Twelve strictly correlated electrons in a harmonic dot

In the continuous plane, twelve electrons have the angle-averaged density ρ of oscillator orbitals of unit length. By radial nodes and angular momentum, the occupations are 2 in (0, 0), 4 in (0, 1), 4 in (0, 2) and 2 in (1, 0). Pairs at distance d repel with w = 1/√(d² + 1). V is the least mean repulsion of any plan, a joint distribution of the 12 positions with density ρ.

Bounds on V are rounded outwards (lower ones down, upper ones up), and percentages come from the printed numbers.

A first bound uses only ∫r²ρ = 2·1 + 4·2 + 4·3 + 2·3 = 28. As Σ_{i<j} d² = 12Σ|r_i|² − |Σr_i|², the mean d² of the 66 pairs is at most (2/11)·28 ≈ 5.09, and since w is falling and convex in d², V is at least 66 times w at that d²: V ≥ 26.7.

Upper bounds. The mean number N(r) within r is 1, 2, … at r = 0.529, 0.777, 0.971, 1.13, 1.28, 1.41, 1.54, 1.67, 1.82, 2.00, 2.24. Cut ρ into 2400 thin annuli of equal weight, deal them into 200 equally likely configurations, optimize each one's angles and rotate it at random. Placing electrons at N(r) = t, 1 + t, 2 + t, … for 0 < t < 1 gives V ≤ 31.1627, the zigzag t, 2 − t, 2 + t, 4 − t, 4 + t, … gives 31.1373, and annealing the deal gives 31.1340 (7 s).

Lower bounds. Suppose w ≥ g = u(r) + u(r′) + Σ_{l≤L} K_l(r, r′) cos lθ at all radii and mutual angles θ, where each kernel K_l is positive semidefinite. Summed over all pairs and self-pairs, its term is a sum of squared multipole moments, which average at least those of ρ (zero for l > 0). So V ≥ 11∫ρu + ½∬ρρK₀ − ½Σ∫ρK_l(r, r). A semidefinite program finds g in 20 radial splines, and interval arithmetic checks it everywhere, lowering it slightly where needed. Gaps to the best plan are relative to its repulsion:
L | unknowns | V ≥ | gap | time | g at r = r′ = 1.4
0 | 210 | 23.6189 | 24% | 5 s | 0.336
1 | 420 | 28.9580 | 7.0% | 8 s | 0.450 + 0.161 cos θ
2 | 630 | 30.4707 | 2.1% | 8 s | 0.498 + 0.218 cos θ + 0.057 cos 2θ
3 | 840 | 30.9421 | 0.62% | 8 s | 0.519 + 0.246 cos θ + 0.079 cos 2θ + 0.022 cos 3θ
4 | 1050 | 31.0843 | 0.16% | 9 s | 0.529 + 0.260 cos θ + 0.090 cos 2θ + 0.031 cos 3θ + 0.009 cos 4θ
6 | 1470 | 31.1273 | 0.022% | 9 s | 0.536 + 0.270 cos θ + 0.098 cos 2θ + 0.038 cos 3θ + 0.014 cos 4θ + 0.005 cos 5θ + 0.001 cos 6θ
8 | 1890 | 31.1275 | 0.021% | 12 s | 0.536 + 0.270 cos θ + 0.098 cos 2θ + 0.038 cos 3θ + 0.014 cos 4θ + 0.005 cos 5θ + 0.001 cos 6θ
Terms of g under 0.0005 in size are left out.

So 31.1275 ≤ V ≤ 31.1340. What follows is uncertified.

The bound's derivative approximates the Kantorovich potential v = δV/δρ; a trap −v would balance the repulsion. The last three columns are averages over the best plan, for an electron at r and for the count within r:
r | N(r) | ρ | v − v(2.7) | outward force | distance to nearest neighbour | count's variance
0.23 | 0.21 | 1.2 | 2.85 | 0.28 | 0.96 | 0.16
0.4 | 0.60 | 1.1 | 2.79 | 0.47 | 0.99 | 0.24
0.73 | 1.79 | 0.96 | 2.57 | 0.83 | 0.98 | 0.24
0.97 | 3.00 | 0.94 | 2.35 | 1.1 | 0.99 | 0.25
1.2 | 4.46 | 0.93 | 2.08 | 1.3 | 1.0 | 0.56
1.3 | 5.18 | 0.91 | 1.94 | 1.4 | 1.0 | 0.91
1.5 | 6.70 | 0.81 | 1.66 | 1.5 | 1.0 | 0.75
1.6 | 7.46 | 0.74 | 1.51 | 1.5 | 1.0 | 0.53
1.8 | 8.87 | 0.57 | 1.21 | 1.5 | 1.2 | 0.72
2 | 10.02 | 0.40 | 0.909 | 1.5 | 1.3 | 0.11
2.4 | 11.40 | 0.14 | 0.360 | 1.3 | 1.5 | 0.27
2.7 | 11.81 | 0.047 | 0 | 1.1 | 1.7 | 0.16

How closely the rounded series for g follow w at r = r′ = 1.4 (rounded and not yet lowered, they can slightly exceed it):
θ | w | L = 1 | L = 2 | L = 4 | L = 8
15° | 0.939 | 0.606 | 0.758 | 0.885 | 0.917
30° | 0.810 | 0.589 | 0.715 | 0.795 | 0.806
45° | 0.682 | 0.564 | 0.652 | 0.682 | 0.683
60° | 0.581 | 0.531 | 0.579 | 0.579 | 0.581
75° | 0.506 | 0.492 | 0.505 | 0.501 | 0.506
90° | 0.451 | 0.450 | 0.441 | 0.448 | 0.451
105° | 0.410 | 0.408 | 0.392 | 0.410 | 0.410
120° | 0.381 | 0.370 | 0.361 | 0.381 | 0.382
150° | 0.347 | 0.311 | 0.338 | 0.344 | 0.348
180° | 0.336 | 0.289 | 0.337 | 0.337 | 0.336

Each program's dual is a relaxed pair distribution. In any plan 12 + 2⟨Σ_{i<j} cos lθ⟩ is a mean square, but these distributions need to keep it nonnegative only for l ≤ L:
l | L = 1 | L = 2 | L = 4 | L = 8 | plan
1 | 0.4 | 0.1 | 0.2 | 0.2 | 0.2
2 | −115 | 1.9 | 0.4 | 0.4 | 0.3
3 | 45 | −106 | 4 | 1.0 | 0.6
4 | 125 | 54 | 4 | 9 | 10
5 | −38 | 26 | −67 | 1.3 | 0.8
6 | −82 | 101 | 77 | 1.2 | 1.1

Some of the plan's configurations, as radii and angles from the outermost, with their repulsion before rounding:
2.2 at 0°, 2.1 at 144°, 2.0 at 71°, 1.9 at 249°, 1.6 at 299°, 1.6 at 202°, 1.2 at 106°, 1.1 at 36°, 1.0 at 335°, 0.96 at 166°, 0.78 at 252°, 0.16 at 63°: repulsion 31.2
2.3 at 0°, 2.0 at 147°, 2.0 at 75°, 1.7 at 249°, 1.7 at 297°, 1.7 at 202°, 1.2 at 36°, 1.2 at 109°, 1.1 at 336°, 0.86 at 171°, 0.70 at 259°, 0.28 at 54°: repulsion 31.3
2.5 at 0°, 2.2 at 158°, 1.8 at 79°, 1.7 at 257°, 1.6 at 212°, 1.5 at 303°, 1.3 at 38°, 1.3 at 118°, 1.1 at 344°, 0.92 at 174°, 0.61 at 261°, 0.37 at 73°: repulsion 31.1
2.7 at 0°, 2.2 at 166°, 1.8 at 83°, 1.7 at 262°, 1.5 at 218°, 1.5 at 307°, 1.3 at 41°, 1.3 at 124°, 1.1 at 351°, 0.88 at 178°, 0.56 at 267°, 0.44 at 77°: repulsion 31.1
2.5 at 0°, 2.4 at 179°, 1.8 at 269°, 1.8 at 89°, 1.4 at 226°, 1.4 at 313°, 1.4 at 132°, 1.4 at 46°, 0.97 at 359°, 0.93 at 179°, 0.53 at 270°, 0.50 at 88°: repulsion 31.1